Classical Heisenberg spins on the diamond lattice, with J₁, J₃ and J₄

The infinite diamond lattice has sites (0,0,0), (1,1,1), repeated with periods (2,2,0), (2,0,2) and (0,2,2), with metric R² = x² + y² + z². Each site has a classical unit vector S in three dimensions, and H = Σ J Sᵢ·Sⱼ, counting each pair once, with couplings labelled by symmetry class.

class | R² | example | pairs per site
1 | 3 | (0,0,0) to (1,1,1) | 2
3 | 11 | (0,0,0) to (−3,1,1) | 6
4 | 16 | (0,0,0) to (4,0,0) | 3

Bound the ground-state energy per site, E₀, for (J₁, J₃, J₄) = (4, −1, −1), (−6, 1, 2), (10, −3, −3) and (−4, −1, 1).

Decimal bounds are rounded outwards (lower ones down, upper ones up). Gaps come from the printed bounds.

The Luttinger–Tisza method relaxes |S| = 1 on every site to ⟨|S|²⟩ = 1 on average. The energy is then a quadratic form in Fourier modes, so E₀ ≥ min λ(k), where λ is the lowest eigenvalue of Λ = ½ Σ J e^(ik·r), summed over the separations r from one sublattice to another. Here k·r = ux + vy + wz, and the sublattices are those of (0,0,0) and (1,1,1). The nonzero upper entries are
Λ₁₁ = Λ₂₂ = J₄(cos 4u + cos 4v + cos 4w)
Λ₁₂ = 2J₁(cos u cos v cos w − i sin u sin v sin w) + 2J₃(cos 3u cos v cos w + i sin 3u sin v sin w + cos u cos 3v cos w + i sin u sin 3v sin w + cos u cos v cos 3w + i sin u sin v sin 3w)

Symmetric points of the zone, with some exact eigenvalues, are:
k₁ = (0°, 0°, 0°): 3J₄ − 2J₁ − 6J₃, 2J₁ + 6J₃ + 3J₄
k₂ = (90°, 0°, 0°): 3J₄ (×2)
k₃ = (90°, 45°, 0°): J₄ (×2)
k₄ = (45°, 45°, 45°): J₁ − 3J₃ − 3J₄, 3J₃ − J₁ − 3J₄

For (4, −1, −1), in terms of each class's mean C = ⟨Sᵢ·Sⱼ⟩, the energy per site is E = 8C₁ − 6C₃ − 3C₄ ≥ −17. A squared sum of the spins a, b, c, … of a cluster is never negative, and averaging it over the cluster's symmetry images constrains these means. Brackets give the classes of its pairs. Elaborate squares can do better than simple ones, but are listed only where they match the best bound from λ.
On the centred tetrahedron a (0,0,0), b (2,2,0), c (1,1,1), d (2,0,2), e (0,2,2) [ac, bc, cd, ce in class 1; ab, ad, ae, bd, be, de in a further class 2, with R² = 8], ⟨|a + b + 2c + d + e|²⟩ = 8 + 16C₁ + 12C₂, so 2 + 4C₁ + 3C₂ ≥ 0. On the 6-site cluster a (2,−2,0), b (0,0,0), c (4,0,0), d (2,2,0), e (3,−1,1), f (1,1,1) [ae, bf, ce, df in 1; ab, ac, bd, cd, ef in 2; af, be, cf, de in 3; ad, bc in 4], ⟨|b + d + f − a − c − e|²⟩ = 6 + 8C₁ − 8C₃ − 4C₄ − 2C₂, so 3 + 4C₁ − 4C₃ − 2C₄ − C₂ ≥ 0. Adding these two with weights 1 and 3 cancels C₂ and leaves L₁ = 11 + 16C₁ − 12C₃ − 6C₄ ≥ 0. So E + 11/2 = (1/2)L₁ ≥ 0.
In floating point, λ = −5, −3, −1, −4 at the symmetric points. The least found is −11/2, at k = (60°, 0°, 0°).
Coplanar spins at azimuth k·r + φ on the site at r (one φ for each sublattice), with k = (60°, 0°, 0°), φ = (0°, 180°), all at polar angle 90° (as whenever none is given), have C = (−1/2, 0, 1/2) and E = −11/2. So E₀ = −11/2. Relative to the size of the upper bound, the gaps were 209% (bonds) and 0 (squares). The lower bound used only ⟨|S|²⟩ = 1, so it holds for every mode. The uniform mode has eigenvalue −1, so at magnetization M, E ≥ −11/2 + (9/2)M², and a field h ≥ 9, which adds −hM, saturates the spins.

For (−6, 1, 2), E = −12C₁ + 6C₃ + 6C₄ ≥ −24.
On the tetrahedron a (0,0,0), b (2,2,0), c (3,−1,1), d (1,1,1) [ad, bd in 1; ab, cd in 2; ac, bc in 3], ⟨|a + b + c − d|²⟩ = 4 − 4C₁ + 4C₃, so L₂ = 1 − C₁ + C₃ ≥ 0.
On the square a (2,−2,0), b (0,0,0), c (4,0,0), d (2,2,0) [ab, ac, bd, cd in 2; ad, bc in 4], ⟨|b + c − a − d|²⟩ = 4 + 4C₄ − 8C₂, so 1 + C₄ − 2C₂ ≥ 0. On a (2,−2,0), b (0,0,0), c (4,0,0), d (1,1,1), e (2,0,2), f (0,2,2) [bd, de, df in 1; ab, ac, ae, be, bf, ce, ef in 2; ad, cd in 3; bc in 4; af, cf in a further class 6, with R² = 24], ⟨|2b + c + e + f − a − 2d|²⟩ = 12 − 16C₁ + 4C₄ + 4C₂, so 3 − 4C₁ + C₄ + C₂ ≥ 0. Adding these two with weights 1 and 2 cancels C₂ and leaves L₃ = 7 − 8C₁ + 3C₄ ≥ 0. So E + 15 = 6L₂ + (3/4)L₃ + (15/4)(1 + C₄) ≥ 0.
Here λ = 0, 6, 2, −15 at the symmetric points. The least found is −15, at k₄.
Collinear spins with k = (45°, 45°, 45°), φ = (0°, 45°) have C = (1/2, −1/2, −1) and E = −15. So E₀ = −15. The gaps were 60% (bonds) and 0 (squares).

For (10, −3, −3), E = 20C₁ − 18C₃ − 9C₄ ≥ −47.
On a (0,0,0), b (4,0,0), c (2,2,0), d (3,−1,1), e (1,1,1) [ae, bd, ce in 1; ac, bc, de in 2; ad, be, cd in 3; ab in 4], ⟨|2a − b + c − d + e|²⟩ = 8 + 8C₁ − 8C₃ − 4C₄, so L₄ = 2 + 2C₁ − 2C₃ − C₄ ≥ 0. So E + 35/2 = (1/2)L₁ + 6L₄ ≥ 0.
Here λ = −11, −9, −3, −10 at the symmetric points. The least found is −14.6556, at k = (64.9°, 0°, 0°). A grid of N steps along each reciprocal period misses at most B(2π/N)²/8, where B sums bounds on Λ's second derivatives in those phases. With B = 603/8, the grids N = 8, 64, 8192 (refined only where needed, in interval arithmetic) have the least λ = −14.6047, −14.6554, −14.6556, and so prove E₀ ≥ −20.5, −14.747, −14.6557, in 0.6 s.
Coplanar spins with k = (64.9°, 0°, 0°), φ = (0°, 180°) have C = (−0.424199, 0.039623, 0.606494) and E ≤ −14.6556. So −14.6557 ≤ E₀ ≤ −14.6556. The gaps were 221% (bonds), 19% (squares) and 0.00068% (Luttinger–Tisza, all from the grid and rounding).

For (−4, −1, 1), E = −8C₁ − 6C₃ + 3C₄ ≥ −17.
On (0,0,0), (4,0,0), (1,1,1) [ac in 1; bc in 3; ab in 4], ⟨|a + b − 2c|²⟩ = 6 − 4C₁ − 4C₃ + 2C₄, so L₅ = 3 − 2C₁ − 2C₃ + C₄ ≥ 0. So E + 11 = 3L₅ + 2(1 − C₁) ≥ 0.
Here λ = −11, 3, 1, −4 at the symmetric points. The least found is −11, at k₁.
Collinear spins with k = (0°, 0°, 0°), φ = (0°, 0°) have C = (1, 1, 1) and E = −11. So E₀ = −11. The gaps were 55% (bonds) and 0 (squares).